Two-electron density-matrix bounds for the H₅⁻ chain at 1 Å, (6e, 5o)

The 5 protons lie in order on a line, with the spacing 1 Å. H is the Coulomb Hamiltonian of 6 electrons in the 5 natural orbitals of a ¹Ag CASSCF/6-31G solution. This finite model is defined by its integrals in double precision, and its lower bounds say nothing about the continuum.

Orbitals (D2h labels; main atomic weights):
1 (ag): σ; H2/H4 1s 50%, H3 1s 38%
2 (b₁u): σ; H1/H5 1s 55%, H2/H4 1s 45%
3 (ag): nonbonding σ; H1/H5 1s 72%, H3 1s 25%
4 (b₁u): σ*; H2/H4 1s 54%, H1/H5 1s 44%
5 (ag): σ*; H2/H4 1s 48%, H3 1s 35%

The determinant Φ with occupations |22200⟩ lies at −2.6585 hartree. E is H's lowest singlet eigenvalue, in millihartree (mEh) from there, and −E will be called the correlation energy. How closely does each positivity condition bound E, and what does it forbid?

Energy bounds are rounded outwards (lower ones down, upper ones up). The gaps and percentages that follow come from the printed numbers, and are rounded down where marked ≥.

⟨H⟩ is linear in the one- and two-electron density matrices (the moments), so its minimum under conditions that every state obeys is a lower bound, here certified in interval arithmetic. The minimizing moments are called the optimum. With annihilators a, occupations n = a†a and their total N, ⟨B†B⟩ ≥ 0 for any linear combination B of monomials aa (D), a†a† (Q) or a†a (G). For aaa (T1) or a†aa (T2), the three-electron terms cancel in ⟨B†B + BB†⟩ ≥ 0. The moments are spin-invariant, and obey the sum rules ⟨X(N − 6)⟩ = ⟨XS_z⟩ = 0 for X = 1 or a†a. So the 6 electrons form 6 singlet and 9 triplet pairs, and the 4 holes 3 and 3. The 106 distinct moments fill blocks of these sizes.
operators | Ag | B₁u
D, Q, spin 0 | 9 | 6
D, Q, spin 1 | 4 | 6
G, spin 0 | 13 | 12
G, spin 1 | 13 | 12
T1, spin 1/2 | 20 | 20
T1, spin 3/2 | 4 | 6
T2, spin 1/2 | 63 | 62
T2, spin 3/2 | 24 | 26

H couples Φ by V = 90 mEh to a function with occupations |22020⟩ that lies Δ = 691 above it, so those two alone reach about Δ/2 − √(V² + Δ²/4) = −12. Full CI (28 ¹Ag functions) gives a state Ψ with the leading weights |22200⟩ 0.966, |22020⟩ 0.014, |21111⟩ 0.0061, |20220⟩ 0.0048, |11211⟩ 0.0036, |02202⟩ 0.0014 and occupations 1.990, 1.979, 1.963, 0.049, 0.018. Ψ proves E ≤ −40.1481 and is numerically exact, so a lower bound's gap to that is its own slack. Among cheaper upper bounds, CISD (16 functions) gives −39.56 and CISDT (24 functions) gives −39.73.

In the ladder, Pauli caps each spin orbital at one electron. An eigenvalue is the least value of a condition's mean square over B with coefficients of norm 1, and the last column has those below −10⁻⁵ of the next two conditions, at each optimum.
conditions | E ≥ | gap | gap over −E | seconds | eigenvalues
D | −2278 | 2237.8519 | 5574% | 0.01 | Q −2.0, G −5.9
D+Pauli | −1629 | 1588.8519 | 3957% | 0.01 | Q −1.0, G −3.3
DQ | −81.1 | 40.9519 | 102% | 0.01 | G −0.11, T1 −0.054
DG | −53.22 | 13.0719 | 33% | 0.02 | Q −0.025, T1 −0.018
DQG | −42.80 | 2.6519 | 6.6% | 0.02 | T1 −0.0039, T2 −0.0054
DQG+T1 | −40.636 | 0.4879 | 1.2% | 0.04 | T2 −0.00068
DQG+T2 | −40.1515 | 0.0034 | 0.0085% | 0.1 | –
DQG+T1+T2 | −40.1515 | 0.0034 | 0.0085% | 0.1 | –

D alone lets orbital 2 [σ] hold 2.95 electrons, and Pauli closes 29% of the D gap.

The D+Pauli optimum violates Q, for example on orbitals 1, 2 [σ]. Take B₁ = a†₂↑a†₂↓ and B₂ = a†₁↑a†₁↓.
rounded mean of | Ψ | D+Pauli
B₁†B₁ = (1−n₂↑)(1−n₂↓) = 1 − n₂↑ − n₂↓ + n₂↑n₂↓ | 0.006 | 0.343
B₂†B₂ = (1−n₁↑)(1−n₁↓) = 1 − n₁↑ − n₁↓ + n₁↑n₁↓ | 0.003 | −0.209
B₁†B₂ = a₂↓a₂↑a†₁↑a†₁↓ = a†₁↑a†₁↓a₂↓a₂↑ | 0.004 | −0.973
The last column's −0.209 for B₂ is already impossible, and the cross term makes it worse. For B = B₁ + B₂, ⟨B†B⟩ = 0.343 − 0.209 − 2×0.973 = −1.812, against 0.017 in Ψ. In all, Q closes 97% of the D+Pauli gap. Imposing this 2×2 block alone gives E ≥ −1519, or 7.1% of the gain from Q. All of Q on these 2 orbitals gives E ≥ −1440, or 12% of that gain.

The DQ optimum violates G, for example on orbitals 4, 5 [σ*]. Take B₁ = a†₅↓a₄↓ and B₂ = a†₄↑a₅↑.
rounded mean of | Ψ | DQ
B₁†B₁ = n₄↓(1−n₅↓) = n₄↓ − n₄↓n₅↓ | 0.023 | 0.010
B₂†B₂ = (1−n₄↑)n₅↑ = n₅↑ − n₄↑n₅↑ | 0.008 | 0.001
B₁†B₂ = a†₄↓a₅↓a†₄↑a₅↑ = a†₄↑a†₄↓a₅↓a₅↑ | 0.007 | 0.029
In the last column the cross term's size exceeds the Cauchy–Schwarz limit √(0.010×0.001) = 0.003. For B = B₁ − B₂, ⟨B†B⟩ = 0.010 + 0.001 − 2×0.029 = −0.047, against 0.017 in Ψ. In all, G closes 94% of the DQ gap. Imposing this 2×2 block alone gives E ≥ −76.5, or 12% of the gain from G. All of G on these 2 orbitals gives E ≥ −75.6, or 14% of that gain.

The DG optimum violates Q, for example on orbitals 2 [σ], 3 [nonbonding σ] and 4 [σ*]. Take B₁ = a†₄↑a†₄↓, B₂ = a†₃↑a†₃↓ and B₃ = a†₂↑a†₂↓.
rounded mean of | Ψ | DG
B₁†B₁ = (1−n₄↑)(1−n₄↓) = 1 − n₄↑ − n₄↓ + n₄↑n₄↓ | 0.970 | 0.964
B₂†B₂ = (1−n₃↑)(1−n₃↓) = 1 − n₃↑ − n₃↓ + n₃↑n₃↓ | 0.015 | 0.022
B₃†B₃ = (1−n₂↑)(1−n₂↓) = 1 − n₂↑ − n₂↓ + n₂↑n₂↓ | 0.006 | 0.009
B₁†B₂ = a₄↓a₄↑a†₃↑a†₃↓ = a†₃↑a†₃↓a₄↓a₄↑ | −0.115 | −0.134
B₁†B₃ = a₄↓a₄↑a†₂↑a†₂↓ = a†₂↑a†₂↓a₄↓a₄↑ | −0.068 | −0.077
B₂†B₃ = a₃↓a₃↑a†₂↑a†₂↓ = a†₂↑a†₂↓a₃↓a₃↑ | 0.009 | −0.005
For B = B₁ + 4B₂ + 4B₃, the last column gives ⟨B†B⟩ = 0.964 + 16×0.022 + 16×0.009 − 8×0.134 − 8×0.077 − 32×0.005 = −0.388, against 0.130 in Ψ. In all, Q closes 80% of the DG gap. Imposing this 3×3 block alone gives E ≥ −52.79, or 4.1% of the gain from Q. All of Q on these 3 orbitals gives E ≥ −52.70, or 5.0% of that gain.

The DQG optimum violates T1, for example on orbitals 1, 2 [σ], 3 [nonbonding σ] and 4, 5 [σ*]. Take B₁ = a₄↓a₂↑a₁↑, B₂ = a₅↓a₃↑a₁↑ and B₃ = a₅↑a₃↑a₁↓, with {B₁†, B₃} = 0 (braces are anticommutators).
rounded mean of | Ψ | DQG
{B₁†, B₁} = n₁↑n₂↑n₄↓ + (1−n₁↑)(1−n₂↑)(1−n₄↓) = 1 − n₁↑ − n₂↑ − n₄↓ + n₁↑n₂↑ + n₁↑n₄↓ + n₂↑n₄↓ | 0.01699 | 0.01699
{B₂†, B₂} = n₁↑n₃↑n₅↓ + (1−n₁↑)(1−n₃↑)(1−n₅↓) | 0.00417 | 0.00360
{B₃†, B₃} = n₁↓n₃↑n₅↑ + (1−n₁↓)(1−n₃↑)(1−n₅↑) | 0.00182 | 0.00054
{B₁†, B₂} = [n₁↑ + (1−n₁↑)]a†₂↑a†₄↓a₅↓a₃↑ = a†₂↑a†₄↓a₅↓a₃↑ | −0.00635 | −0.00679
{B₂†, B₃} = [n₃↑ + (1−n₃↑)]a†₁↑a†₅↓a₅↑a₁↓ = a†₁↑a†₅↓a₅↑a₁↓ | 0.00059 | 0.00114
For B = B₁ + 2B₂ − 2B₃, the last column gives ⟨B†B + BB†⟩ = 0.01699 + 4×0.00360 + 4×0.00054 − 4×0.00679 − 8×0.00114 = −0.00273, against 0.01083 in Ψ. In all, T1 closes 82% of the DQG gap. Imposing this 3×3 block alone gives E ≥ −42.77, or 1.4% of the gain from T1.

The DQG optimum violates T2, for example on orbitals 1 [σ], 3 [nonbonding σ] and 4, 5 [σ*]. Take B₁ = a†₃↓a₅↑a₄↑, B₂ = a†₄↓a₅↑a₃↑ and B₃ = a†₄↓a₅↑a₁↑.
rounded mean of | Ψ | DQG
{B₁†, B₁} = (1−n₃↓)n₄↑n₅↑ + n₃↓(1−n₄↑)(1−n₅↑) = n₃↓ − n₃↓n₄↑ − n₃↓n₅↑ + n₄↑n₅↑ | 0.9669 | 0.9700
{B₂†, B₂} = n₃↑(1−n₄↓)n₅↑ + (1−n₃↑)n₄↓(1−n₅↑) | 0.0162 | 0.0142
{B₃†, B₃} = n₁↑(1−n₄↓)n₅↑ + (1−n₁↑)n₄↓(1−n₅↑) | 0.0046 | 0.0038
{B₁†, B₂} = −[n₅↑ + (1−n₅↑)]a†₄↑a†₄↓a₃↓a₃↑ = −a†₄↑a†₄↓a₃↓a₃↑ | 0.1147 | 0.1171
{B₁†, B₃} = −[n₅↑ + (1−n₅↑)]a†₄↑a†₄↓a₃↓a₁↑ = −a†₄↑a†₄↓a₃↓a₁↑ | −0.0032 | −0.0049
{B₂†, B₃} = [(1−n₄↓)n₅↑ − n₄↓(1−n₅↑)]a†₃↑a₁↑ = −(n₄↓ − n₅↑)a†₃↑a₁↑ | −0.0022 | −0.0028
For B = B₁ − 8B₂ − 4B₃, the last column gives ⟨B†B + BB†⟩ = 0.9700 + 64×0.0142 + 16×0.0038 − 16×0.1171 + 8×0.0049 − 64×0.0028 = −0.0740, against 0.1269 in Ψ. In all, T2 closes 99.9% of the DQG gap. Imposing this 3×3 block alone gives E ≥ −42.74, or 2.3% of the gain from T2. All of T2 on these 4 orbitals gives E ≥ −41.748, or 40% of that gain.

The DQG+T1 optimum violates T2, for example on orbitals 1 [σ], 3 [nonbonding σ] and 4, 5 [σ*]. Take B₁ = a†₅↓a₃↑a₁↑, B₂ = a†₄↓a₅↑a₄↑ and B₃ = a†₃↓a₅↑a₃↑, with {B₁†, B₂} = 0.
rounded mean of | Ψ | DQG+T1
{B₁†, B₁} = n₁↑n₃↑(1−n₅↓) + (1−n₁↑)(1−n₃↑)n₅↓ = n₅↓ + n₁↑n₃↑ − n₁↑n₅↓ − n₃↑n₅↓ | 0.97268 | 0.97217
{B₂†, B₂} = n₄↑(1−n₄↓)n₅↑ + (1−n₄↑)n₄↓(1−n₅↑) | 0.00241 | 0.00255
{B₃†, B₃} = n₃↑(1−n₃↓)n₅↑ + (1−n₃↑)n₃↓(1−n₅↑) | 0.00070 | 0.00043
{B₁†, B₃} = [n₃↑ + (1−n₃↑)]a†₁↑a†₃↓a₅↓a₅↑ = a†₁↑a†₃↓a₅↓a₅↑ | −0.01622 | −0.01570
{B₂†, B₃} = [n₅↑ + (1−n₅↑)]a†₃↓a†₄↑a₄↓a₃↑ = a†₃↓a†₄↑a₄↓a₃↑ | 0.00084 | 0.00096
For B = B₁ − 14B₂ + 41B₃, the last column gives ⟨B†B + BB†⟩ = 0.97217 + 196×0.00255 + 1681×0.00043 − 82×0.01570 − 1148×0.00096 = −0.19468, against 0.32738 in Ψ. In all, T2 closes 99.3% of the DQG+T1 gap. Imposing this 3×3 block alone gives E ≥ −40.620, or 3.3% of the gain from T2. All of T2 on these 4 orbitals gives E ≥ −40.567, or 14% of that gain.

The optima's moments, here and above, are uncertified. In this selection, n with no arrow counts both spins.
rounded mean of | Ψ | DQG+T1+T2 | DQG+T1 | DQG | DQ
n₁ | 1.990 | 1.990 | 1.990 | 1.988 | 1.981
n₂ | 1.979 | 1.979 | 1.978 | 1.977 | 1.954
n₃ | 1.963 | 1.963 | 1.962 | 1.961 | 1.952
n₄ | 0.049 | 0.049 | 0.051 | 0.053 | 0.066
n₅ | 0.018 | 0.018 | 0.019 | 0.021 | 0.047
a†₄↑a†₄↓a₃↓a₃↑ | −0.115 | −0.115 | −0.117 | −0.117 | −0.130
a†₄↑a†₄↓a₂↓a₂↑ | −0.068 | −0.068 | −0.067 | −0.061 | −0.136
a†₅↑a†₅↓a₁↓a₁↑ | −0.038 | −0.038 | −0.040 | −0.043 | −0.071

So −40.1515 ≤ E ≤ −40.1481. CISD provably holds at least 39.56/42.80 ≥ 92.4% of the correlation energy by DQG, and 39.56/40.1515 ≥ 98.5% by DQG+T1+T2.